Three different atoms in a one-dimensional trap

Atoms A, B and C of masses 1, 2 and 2 move on a continuous line, each in a harmonic trap with ħ = ω = 1. Pairs repel by gδ(x − x′), with g(AB) = 10, g(AC) = 0.5 and g(BC) = 1. E is the lowest level of odd parity of the internal motion, without the centre of mass's ½.

Bounds are rounded outwards (lower ones down, upper ones up). Gaps come from the printed numbers.

In mass-scaled coordinates this is a plane oscillator, where a pair of reduced mass μ makes a δ line of strength γ = g√μ: 10√(2/3) = 8.1650 for AB, 0.5√(2/3) = 0.40825 for AC and 1√1 = 1.0000 for BC. Each ordering fills a wedge of angle φ, with cos²φ = (2/3) × (2/3)/1² = 4/9 (48.190°) for BAC, cos²φ = (2/3) × 1/2² = 1/6 (65.905°) for ABC and cos²φ = (2/3) × 1/2² = 1/6 (65.905°) for ACB. Free levels are 2, 2, 4, 4, 4, 4, 6, 6, …, and hard cores on all three pairs give 1 + 180°/65.905° in ABC, so 2 ≤ E ≤ 3.732.

In the free states with (1, 0) and (0, 1) quanta along and across AB, √π V = 8.1650 × [[1, 0], [0, 0]] + 0.40825 × [[4/9, 0.4969], [0.4969, 5/9]] + 1.0000 × [[1/6, −0.3727], [−0.3727, 5/6]] ≈ [[8.513, −0.170], [−0.170, 1.060]], with eigenvalues 1.056 and 8.517, so first order estimates 2 + 1.056/√π = 2.596.

Weinstein weakens each line by letting it act on only n Hermite modes. With G their free resolvent, each negative eigenvalue of 1/γ + G(ε) is a level lifted above ε. Take ε = 2.45 and the mode x exp(−x²/2), which leaves 0.95 for the motion across. On one line G = Γ(−0.225)/2Γ(0.275) = −0.8090. Between lines whose directions differ by θ, √π G = Σⱼ C(2j, j) 4⁻ʲ cos²ʲ⁻¹θ (cos²θ − 2j sin²θ)/(2j + 2 − ε):
AB and AC, θ = 48.190°: √(4/9) × [−1/0.45 − (1/3)/1.55 − (8/27)/3.55 − (130/729)/5.55 − (70/729)/7.55 + …], so the whole series gives G = −0.9683
AB and BC, θ = 65.905°: √(1/6) × [−1/0.45 − (3/4)/1.55 − (19/96)/3.55 − (145/3456)/5.55 − 0.00823/7.55 + …], so G = −0.6382
AC and BC, θ = 180° − 65.905°: −√(1/6) × [−1/0.45 − (3/4)/1.55 − (19/96)/3.55 − (145/3456)/5.55 − 0.00823/7.55 + …], so G = 0.6382.
On AB, AC and BC, 1/γ + G = [[0.1225 − 0.8090, −0.9683, −0.6382], [−0.9683, 2.4495 − 0.8090, 0.6382], [−0.6382, 0.6382, 1.0000 − 0.8090]], with eigenvalues −1.16, −0.0022 and 2.31. Of two free levels under 2.45, none can stay, so E ≥ 2.45. At 2.5, [[−0.554, −0.888, −0.591], [−0.888, 1.774, 0.591], [−0.591, 0.591, 0.324]] lifts one of two, too few.

Rayleigh–Ritz with polynomials in each wedge's polar coordinates gives upper bounds. Gaps are relative to the shift from 2, about 0.452.
n | trial functions | lower | upper | gap | time
1 | 6 | 2.450 | 2.495 | 10% | 0.12 s
2 | 18 | 2.45198 | 2.45287 | 0.20% | 0.14 s
4 | 60 | 2.452197 | 2.452252 | 0.012% | 0.18 s
8 | 126 | 2.4522360 | 2.4522458 | 0.0022% | 0.24 s
16 | 270 | 2.4522435 | 2.4522455 | 0.00044% | 0.49 s
32 | 432 | 2.45224505 | 2.45224543 | 8.4×10⁻⁵% | 1.1 s
So 2.45224505 ≤ E ≤ 2.45224543. Eight modes give 2.140 without AB (whose trial ⟨V⟩ is 0.001), 2.281 without AC (whose trial ⟨V⟩ is 0.133) and 2.096 without BC (whose trial ⟨V⟩ is 0.210).

The same methods enclose the other low levels of this symmetry.
level | free | bounds (lower at n = 8) | all cores hard
second | 2 | [3.154253, 3.154295] | 1 + 180°/65.905° ≈ 3.731 in ACB
third | 4 | [4.073527, 4.073530] | 1 + 180°/48.190° ≈ 4.735 in BAC
fourth | 4 | [4.397392, 4.397418] | 3 + 180°/65.905° ≈ 5.731 in ABC
fifth | 4 | [5.09007, 5.09021] | 3 + 180°/65.905° ≈ 5.731 in ACB
sixth | 4 | [5.145216, 5.145248] | 1 + 360°/65.905° ≈ 6.462 in ABC

Scaling all couplings:
g(AB), g(AC), g(BC) | lower at n = 16 | upper
1, 0.05, 0.1 | 2.0577600 | 2.0577601
5, 0.25, 0.5 | 2.2570887 | 2.2570892
20, 1, 2 | 2.7302618 | 2.7302674
100, 5, 10 | 3.412824 | 3.412838